A donor off centre in a square quantum well

An electron between hard walls at z = 0 and 0.5 has H = ½p² − 1/r, with r measured from z = 0.0625 on the axis, in effective atomic units. In the continuum, enclose E, the lowest level with L_z = 0, measured from 2π².

Bounds are rounded outwards (lower ones down, upper ones up), with the costs Δ rounded down, and θ and the lowest K up. Percentages come from the printed bounds, and the one after “at most” is rounded up.

With ρ the distance in the plane, 1/r ≤ 1/ρ gives the two-dimensional level n = 1/2, E ≥ −2.

Subband n is sin(nπz/0.5). The next six subbands, 2, 3, 4, 5, 6 and 7, cost 3, 8, 15, 24, 35 and 48 times 2π² more than the lowest, or at least Δ = 59.2, 157, 296, 473, 690 and 947. Hydrogen's ground state gives ⟨1/r⟩ ≤ √(2⟨K⟩) for the whole kinetic energy K. The ratio of that bound to K's excess over the threshold falls as K grows. So in the higher subbands it is greatest at their lowest K, about 79, where it's √158/59.2 ≤ θ = 0.22. So 0.78Δ is left after the attraction. Let V(ρ) be the elements of 1/r from the lowest subband, with V₁ the diagonal one. Keeping that subband alone, the planar well of depth V₁ bounds E from above. Completing a square with each higher subband's remaining cost gives the deeper well W = V₁ + ΣV²/(0.78Δ), which bounds it from below. The table shows three of the V. Its W sums five, unrounded, and charges the rest of the variance to the sixth Δ.
ρ | 1/ρ | V₁ | V to 2 | V to 3 | V to 4 | variance of 1/r | W | 0.7/ρ + 0.5
0.02 | 50.0 | 7.83 | 5.5 | 3.8 | 2.7 | 58 | 8.64 | 35.5
0.03 | 33.3 | 7.28 | 4.5 | 2.8 | 1.7 | 33 | 7.80 | 23.8
0.06 | 16.7 | 6.18 | 3.0 | 1.3 | 0.54 | 11 | 6.38 | 12.2
0.09 | 11.1 | 5.42 | 2.1 | 0.62 | 0.18 | 4.8 | 5.51 | 8.28
0.2 | 5.00 | 3.69 | 0.73 | 0.020 | −0.0050 | 0.53 | 3.70 | 4.00
0.3 | 3.33 | 2.80 | 0.34 | −0.030 | 5.3e-4 | 0.12 | 2.81 | 2.83
0.4 | 2.50 | 2.24 | 0.18 | −0.027 | 0.0033 | 0.032 | 2.24 | 2.25
0.7 | 1.43 | 1.37 | 0.042 | −0.0098 | 0.0022 | 0.0019 | 1.37 | 1.50
1 | 1.00 | 0.979 | 0.016 | −0.0040 | 0.0010 | 2.6e-4 | 0.979 | 1.20
2 | 0.500 | 0.497 | 0.0021 | −5.7e-4 | 1.6e-4 | 4.6e-6 | 0.497 | 0.850
The last column is proved to exceed W, so E ≥ −0.5 − 0.7²/(2·0.5²) ≥ −1.48. The mean squared separation along z is 0.25·(43/192 − 0.5/π²) ≈ 0.0433, so far out V₁ ≈ 1/ρ − 0.0217/ρ³.

Fine staircases put V₁'s level between −1.0639 and −1.0611, so E ≤ −1.0611. All the V² add up to the variance of 1/r in the lowest subband, so W's sum can stop after a few terms, with the remainder charged to the next Δ:
terms | next Δ | lower | gap/binding | seconds
0 | 59.2 | −1.0735 | 1.2% | 0.7
1 | 157 | −1.0716 | 0.99% | 0.6
2 | 296 | −1.0714 | 0.97% | 0.6
3 | 473 | −1.0713 | 0.96% | 0.7
5 | 947 | −1.0712 | 0.95% | 0.7
So one subband misses at most 0.96% of the binding energy, which is taken at the upper bound. The staircases' own error is 28% of the last gap.

The one-subband state has ⟨ρ⟩ ≈ 0.806 and ⟨V₁⟩ ≈ 1.73, and ⟨V²⟩/Δ is 0.30/59.2 ≈ 0.0051 for 2, 0.063/157 ≈ 4.0e-4 for 3, 0.026/296 ≈ 8.8e-5 for 4, 0.0093/473 ≈ 2.0e-5 for 5 and 0.0025/690 ≈ 3.6e-6 for 6 (uncertified).

Moving the donor (at the centre only odd n couple):
its z | θ | lower | upper | gap/binding
0.25 | 0.13 | −1.4370 | −1.4248 | 0.86%
0.1875 | 0.22 | −1.3815 | −1.3624 | 1.4%
0.125 | 0.22 | −1.2360 | −1.2164 | 1.6%
0.0625 | 0.22 | −1.0712 | −1.0611 | 0.95%
0 | 0.22 | −0.94109 | −0.93645 | 0.50%
−0.125 | 0.22 | −0.77106 | −0.76894 | 0.28%